Rotational levels of ²⁸Si⁷⁵As up to J = 80

For the ²Σ⁺ state of ²⁸Si⁷⁵As, with electron spin ignored, let ρ = r/(2.105 Å) > 0 be the scaled bond length and z = 1 − 1/ρ. At rotational quantum number J, in cm⁻¹,

H_J = 0.1868(−d²/dρ² + J(J + 1)/ρ²) + V, V = 381500z² − 437000z³ − 748000z⁴ + 360000z⁵ + 27000000z⁶.

The constant B = 0.1868 belongs to the reduced mass 20.37 u. V was fitted to CCSD(T)/def2-TZVPP energies from 1.88 to 2.37 Å (rms error 2 cm⁻¹ about its unrounded minimum) and made to keep a single well outside that range; the rounded numbers define H_J.

Bound the lowest eigenvalue E(J) for J ≤ 80, and the rotational constant B₀ = 0.1868⟨1/ρ²⟩ of the J = 0 state. All claims are about this model, not about experiment.

Bounds, including the coefficients of linear ones, the range of B₀'s percentage change and any figure marked "at least", are rounded outwards (lower ones down, upper ones up). Gaps and percentages come from the printed numbers.

By Sturm's theorem V ≥ 308900z² for all z < 1. The right side is Kratzer's potential, 308900/ρ² − 617800/ρ + 308900. Its 1/ρ² term joins the centrifugal one, leaving a Coulomb problem at any J. With g = 308900/0.1868 = 1653640.26 and n = ½ + √(g + (J + ½)²),

E(J) ≥ 308900·(1 − g/n²).

At J = 0, n = 1286.439542 and E ≥ 240.1; at J = 80, n = 1288.956638 and E ≥ 1444.4. The curve 310000(z − 0.0005)² − 1, also under V and with its own g = 1659528.91, gives a lower bound β on the next level when n is raised by 1.

Trial functions ρ^p exp(−bρ) have rational moments. For J = 0 take p = 1425.86 and b = 1424, so that (2851.72 − k)⟨zᵏ⁺¹⟩ = (3.72 − 2k)⟨zᵏ⟩ + k⟨zᵏ⁻¹⟩ and ⟨z⟩ = 0.00130, ⟨z²⟩ = 0.000351576, ⟨z³⟩ = 8.81×10⁻⁷, ⟨z⁴⟩ = 3.70×10⁻⁷, ⟨z⁵⟩ = 6.82×10⁻¹⁰ and ⟨z⁶⟩ = 6.48×10⁻¹⁰. The kinetic energy is 0.1868·1424²/2850.72 = 132.875 and ⟨V⟩ = 134.126 − 0.385 − 0.276 + 0.0002 + 0.017. The sum ε, rounded up below, is an upper bound, and with the variance σ² Temple's lower bound is ε − σ²/(β − ε).

J | Kratzer's bound | p | b | ε | σ² | β | Temple's bound
0 | 240.1 | 1425.86 | 1424 | 266.36 | 49.0 | 718.9 | 266.24
20 | 318.4 | 1425.15 | 1423 | 344.62 | 49.2 | 797 | 344.51
40 | 545.8 | 1423 | 1420 | 571.78 | 49.9 | 1023.6 | 571.66
60 | 921.5 | 1424.4 | 1420 | 947.28 | 49.6 | 1398.1 | 947.16
80 | 1444.4 | 1420.4 | 1414 | 1470.24 | 50.4 | 1919.3 | 1470.12

At J = 80 the gap between the bounds, relative to the rotational energy 1204, is 2.1% with Kratzer's curve (200 ms) and 0.010% with Temple's (100 ms, given β). Mixing in the powers ρ^(p−2) to ρ^(p+2) gives [1470.201873, 1470.201902], or 2.4×10⁻⁶% (3 ms, given β, p and b), and with ρ^(p−4) to ρ^(p+4) the gap is 8.3×10⁻⁸% (8 ms). Those nine functions give 266.326312 ≤ E(0) ≤ 266.326313, 344.589085 ≤ E(20) ≤ 344.589086, 571.740087 ≤ E(40) ≤ 571.740088, 947.241426 ≤ E(60) ≤ 947.241427 and 1470.201896 ≤ E(80) ≤ 1470.201897.

H_J is linear in λ = J(J + 1), so E is a minimum of linear functions and concave in λ. It lies above the chord from λ = 0 to 6480, and below the line given by the J = 0 trial function, whose ⟨1/ρ²⟩ is 2848²/(2851.72·2850.72). For all 81 values of J at once,

266.326 + 0.185783λ ≤ E(J) ≤ 266.36 + 0.186379λ.

At J = 40 (λ = 1640) this reads 571.01012 ≤ E ≤ 572.02156. The chord loses 0.73 there, against 26 for Kratzer's curve.

B₀ is the slope at λ = 0, so it lies between the slopes of the chords on either side. The operator is just as well defined for the unphysical λ = ±¼. Thirteen functions give E ≥ 266.2797176458 at λ = −¼, E ≤ 266.3263122760 at 0 and E ≥ 266.3729068945 at ¼, so 0.186378474 ≤ B₀ ≤ 0.186378521. Zero-point motion thus changes the rotational constant of ²⁸Si⁷⁵As by −0.2257% to −0.2256%. Dunham's first-order estimate, with ω = 2√(0.1868·381500) and a₁ = −437000/381500 − 2, is B + 3B²(1 + a₁)/ω = 0.186379338, too high by at least 8.1×10⁻⁷.

Concavity also makes the rigid rotor E(0) + B₀λ an upper bound. Its certified excess, beside the usual centrifugal estimate (0.1868²/381500)λ², is:

J | excess | estimate
20 | [0.016185, 0.016207] | 0.0161346
40 | [0.246921, 0.247001] | 0.246007
60 | [1.23009, 1.23028] | 1.22524
80 | [3.85692, 3.85724] | 3.8407

At J = 80 the estimate is too low by at least 0.016.

Gaps and ratios use the printed bounds unless stated. Intermediate decimals and uncertified values are each rounded from full precision.